Weighted cluster bounds for the Kondo–Heisenberg model on the distorted diamond chain at n = 8/9

Spin-½ electrons move on an infinite one-dimensional lattice with sites A, B and C in each cell. Each site i also has a localized spin ½, labelled i′. Each cell's bonds, with the far end's cell offset in brackets, are of two types:
  α (strong sides): A–B, C–A(1), with t = 1, J′ = 0.2
  β (weak sides): A–C, B–A(1), with t = 0.3, J′ = 0.02
Coordination numbers are 4 for A, and 2 for B and C.

  H = Σ_bonds [−t T_ij + J′ S_i′·S_j′] + Σ_sites J_K S_i·S_i′,

with T_ij = Σ_σ (c†_iσ c_jσ + h.c.), n_i = n_i↑ + n_i↓ and S_i the spin at i. Here J_K = 1.5. There are n = 8/9 electrons per site, or 8/3 per cell, and e is the ground-state energy per site. How well do clusters of 2 to 5 sites bound e from below?

Bounds are rounded outwards (lower ones down, upper ones up), and levels are rounded down unless marked “about”. Unless stated otherwise, gaps and percentages come from the printed numbers.

Single bonds. Sharing each site's terms equally among its bonds writes H − μ Σ n_i, with μ = −0.8, as a sum of two-site operators h.
  α, 2 per cell (1 = A, 2 = B): h = −T_12 + 0.2 S_1′·S_2′ + 0.375 S_1·S_1′ + 0.75 S_2·S_2′ + 0.2 n_1 + 0.4 n_2. With N = 0 to 4 electrons the lowest levels are −0.15, −1.0006, −1.6297, −0.4556 and 1.05.
  β, 2 per cell (1 = A, 2 = C): h = −0.3 T_12 + 0.02 S_1′·S_2′ + 0.375 S_1·S_1′ + 0.75 S_2·S_2′ + 0.2 n_1 + 0.4 n_2. The levels are −0.015, −0.3546, −0.3752, 0.1294 and 1.185.
A cell has ⟨Σ n_i⟩ = 8/3, so e ≥ [2 × (−1.6297) + 2 × (−0.3752) − 0.8 × 8/3]/3 ≥ −2.0478.

Upper bounds come from trial states. Uncorrelated sites, filled at random so as to minimize just the on-site terms, have energy −1. A Fermi sea among frozen local spins (a net spin of 0.06 per site) gives e ≤ −1.1173. Matrix-product states of bond dimension 16, 40 and 100 give e ≤ −1.4126, −1.4161 and −1.4163. A gap is the distance from a lower bound to −1.4163, relative to the energy −1 + 1.4163 = 0.4163 gained over the uncorrelated sites.

Anderson's clusters. Averaging a ground state over the lattice's symmetries keeps its energy and gives equivalent terms equal means. The equivalent sites are B ~ C. So if a cluster operator h has the same total coefficient, for each type of term, as one cell of H − μ Σ n_i, then 3e − (8/3)μ = ⟨h⟩, which is at least the lowest level λ of h over all sectors of particle number and Sᶻ. Each bound has its own best μ, and a cluster's means refer to a mixture of the lowest states of h with the right density. The table gives the lower bound on e when each total is shared equally, and when the shares are optimized. Sites are named by position, so B1 is site B of cell 1.
row | sites | shape | bonds | largest sector | equal weights | optimized | gap | seconds
(a) | A0 B0 C0 | path | 1α 1β | 56 | −1.8202 | −1.7009 | 68% | 0.1
(b) | A0 B0 A1 | path | 1α 1β | 56 | −1.7675 | −1.6546 | 57% | 0.1
(c) | A0 B0 C0 A1 | 4-ring | 2α 2β | 346 | −1.5896 | −1.5896 | 42% | 0.1
(d) | A0 B0 C0 A1 B1 | 4-ring, one dangling site | 3α 2β | 2252 | −1.4886 | −1.4561 | 9.6% | 3

Number the sites as listed, from 1. Row (a) has bonds α 12, β 13. Its optimized weights, at μ = −0.8, round to
  h = −2 T_12 − 0.6 T_13 + 1.5 S_1·S_1′ + 2.84 S_2·S_2′ + 0.16 S_3·S_3′ + 0.4 S_1′·S_2′ + 0.04 S_1′·S_3′ + 0.8 n_1 + 1.55 n_2 + 0.05 n_3.
With 0, 1, 2, … electrons the lowest levels are about −0.30, −2.15, −2.968, −2.970, −2.65, 0.03, 4.50. The proved minimum gives e ≥ [−2.9700 − 0.8 × 8/3]/3 ≥ −1.7012. A separate certificate, not shown, has less rounded coefficients, and its own minimum over all particle numbers gives −1.7009.

Row (b) has bonds α 12, β 23. In its certificate, at μ = −0.92, h is the sum over rows of the coefficient times the average of the operators.
operators | equal share | mean at equal shares (uncertified) | optimized coefficient, rounded
S_i·S_i′ on A, total 1.5:
  S_1·S_1′ | 1/2 | −0.26 | 1.51
  S_3·S_3′ | 1/2 | −0.72 | −0.01
n_i on A, total 0.92:
  n_1 | 1/2 | 1.21 | 0.99
  n_3 | 1/2 | 1.01 | −0.07
The terms that leave no choice add −2 T_12 − 0.6 T_23 + 3 S_2·S_2′ + 0.4 S_1′·S_2′ + 0.04 S_2′·S_3′ + 1.84 n_2.
The levels are about −0.30, −2.00, −2.506, −2.511, −2.477, 0.38, 5.22. The proved minimum gives e ≥ [−2.5113 − 0.92 × 8/3]/3 ≥ −1.6549. A separate certificate with less rounded coefficients gives −1.6546. Equal weights let ⟨S_1·S_1′⟩ exceed ⟨S_3·S_3′⟩ by 0.46, and the optimum brings both to about −0.39.

Reweighting (b) gains 0.1129, or 32% of its gap at equal weights. By the unrounded bounds of separate runs, reweighting only S_i·S_i′ gives 46% of that gain and only n_i gives 27%.

The gap 0.2383 of (b) splits among the terms of H by the difference of their uncertified means:
term | coefficient per site | mean in the bound | in the best trial state | part of the gap
T_ij on α bonds | −2/3 | 1.427 | 0.990 | 0.291
T_ij on β bonds | −0.2 | 0.689 | 0.234 | 0.091
S_i·S_i′ on A | 0.5 | −0.392 | −0.334 | 0.029
S_i·S_i′ on B and C | 1 | −0.303 | −0.515 | −0.212
S_i′·S_j′ on α bonds | 2/15 | −0.486 | −0.208 | 0.037
S_i′·S_j′ on β bonds | 1/75 | −0.165 | 0.013 | 0.002

Result: −1.4561 ≤ e ≤ −1.4163, a gap of 9.6%. The lower bound comes from row (d), by a separate certificate that is not shown. The best mean-field energy found, −1.1173, is too high by 0.2990 to 0.3388.